A dilute three-dimensional Bose gas with a hard core and one repulsive step

Spinless bosons fill space, with ħ = mass = 1 and a pair potential v(r) that is infinite for r < 0.9, 4 up to r = 1 and 0 beyond. We bound the ground-state energy per particle, e, in the thermodynamic limit, at the densities n = 0.00005, n = 0.000005, n = 2×10⁻¹² and n = 5×10⁻¹⁶.

Bounds on e are rounded outwards (lower ones down, upper ones up), and the gaps between them come from the printed numbers. Each k² is rounded down.

Solve ∇²f = vf outwards, with sinh(κr)/r and cosh(κr)/r, κ = √v: κ = 2 gives f′/f = 9.133 at r = 1. Matching 1 − a/r gives the scattering length a = 9.133/10.133 = 0.9013. Energies marked * are in units of the dilute limit, 2πna.

Dyson's lemma. If −∇²f + vf = k²f has f > 0 and f′ ≥ 0 up to R, then integrating along rays in the other particles' Voronoi cells gives H ≥ k²X/2, where X counts the particles with a neighbour within R. The others form a packing, so their share is at most √2/(nR³) (Hales), and e ≥ k²(1 − share)/2.

From above, take such an f with f′(b) just above 0, scaled to 1 from b on. Its product over pairs has e = (n/2)∫g(v − ½∇²ln f) (Jackson–Feenberg). The bracket is nonnegative, and as f ≤ 1 the pair distribution obeys g ≤ f²/(1 − h)², with h = n∫(1 − f²). So e ≤ e₂/(1 − h)², where e₂ = (n/2)∫(f′² + vf²).

Quantity | n = 0.00005 | n = 0.000005 | n = 2×10⁻¹² | n = 5×10⁻¹⁶
na³ | 0.0000366 | 3.66×10⁻⁶ | 1.46×10⁻¹² | 3.66×10⁻¹⁶
R | 38 | 85 | 12000 | 190000
k² | 0.0000514 | 0.00000448 | 1.56×10⁻¹² | 3.94×10⁻¹⁶
packed share | 0.5155 | 0.461 | 0.4092 | 0.4124
e* ≥ | 0.0439 | 0.0426 | 0.0406 | 0.0408
b | 15 | 30 | 4000 | 60000
h | 0.0263 | 0.0104 | 0.0000726 | 4.08×10⁻⁶
e₂* | 1.0768 | 1.0371 | 1.0003 | 1.0000
e* ≤ | 1.1358 | 1.0591 | 1.0005 | 1.0001

Cells (Lieb–Yngvason). In Neumann cells of side ℓ, keep a share η of the kinetic energy, with gap Δ = ηπ²/(2ℓ²), and turn the rest into UX, with U = (1 − η)k²/2. In the constant state |0⟩ of p particles, let q be the chance that a pair is within R, and q₀ ≤ 1 its value without walls. Then ⟨X⟩ ≥ x = p(q/q₀)(1 − (1 − q₀)^(p−1)), and counting pairs gives ⟨X²⟩/⟨X⟩ ≤ w = min(p, p(p − 1)q[2 + (p − 2)(4q₀ + (p − 3)q)]/x). Since X ≥ X|0⟩⟨0|X/⟨X⟩, the cell's energy Eₚ is at least the smaller root of E² − (Δ + Uw)E + ΔUx, and E₁ = 0. If Eₚ ≥ μp − c up to a p at which Eₚ ≥ μp, superadditivity extends that to all p, and e ≥ μ − c/(nℓ³). The tables show a few p, and their x, w and Eₚ* use unrounded inputs.

n = 0.00005: ℓ = 35, R = 14, k² = 0.00111 and η = 0.38 give Δ* = 5.41, U* = 1.22 and q = 0.1631. Take μ* = 0.2878.
p | 2 | 4 | 6
x | 0.3263 | 1.480 | 2.884
w | 2.000 | 4.000 | 6.000
Eₚ* | 0.2838 | 1.055 | 1.727
Eₚ* − μ*p | −0.2918 | −0.0962 | 0.0002
The worst of all p ≤ 6 is p = 2, so e* ≥ 0.2878 − 0.2918/2.14375, which certifies 0.151.

n = 0.000005: ℓ = 84, R = 28, k² = 0.00013 and η = 0.43 give Δ* = 10.6, U* = 1.31 and q = 0.1033. Take μ* = 0.3567.
p | 2 | 6 | 10
x | 0.2066 | 2.276 | 5.199
w | 2.000 | 6.000 | 10.00
Eₚ* | 0.2206 | 1.910 | 3.592
Eₚ* − μ*p | −0.4928 | −0.2302 | 0.025
The worst of all p ≤ 10 is p = 2, so e* ≥ 0.3567 − 0.4928/2.96352, which certifies 0.190.

n = 2×10⁻¹²: ℓ = 20000, R = 2400, k² = 1.95×10⁻¹⁰ and η = 0.12 give Δ* = 131, U* = 7.58 and q = 0.006300. Take μ* = 1.130.
p | 2 | 7 | 15 | 29 | 43
x | 0.01260 | 0.2599 | 1.263 | 4.646 | 9.842
w | 2.000 | 2.312 | 3.520 | 7.933 | 15.63
Eₚ* | 0.08559 | 1.757 | 8.391 | 28.31 | 48.60
Eₚ* − μ*p | −2.17441 | −6.153 | −8.559 | −4.46 | 0.01
The worst of all p ≤ 43 is p = 15, so e* ≥ 1.130 − 8.559/16, which certifies 0.595.

n = 5×10⁻¹⁶: ℓ = 430000, R = 30000, k² = 10⁻¹³ and η = 0.062 give Δ* = 584, U* = 16.6 and q = 0.001313. Take μ* = 1.515.
p | 2 | 19 | 39 | 91 | 143
x | 0.002627 | 0.4438 | 1.896 | 10.10 | 24.17
w | 2.000 | 2.484 | 4.065 | 13.62 | 31.71
Eₚ* | 0.04118 | 6.945 | 29.50 | 147.7 | 283.0
Eₚ* − μ*p | −2.98882 | −21.84 | −29.585 | 9.835 | 66.355
The worst of all p ≤ 143 is p = 39, so e* ≥ 1.515 − 29.585/39.7535, which certifies 0.770.

Result | n = 0.00005 | n = 0.000005 | n = 2×10⁻¹² | n = 5×10⁻¹⁶
e* ≥, cells reoptimized for Temple's Ux(Δ − Uw)/(Δ − Ux) | 0.122 | 0.167 | 0.583 | 0.767
best gap/upper bound | 87% | 82% | 41% | 23%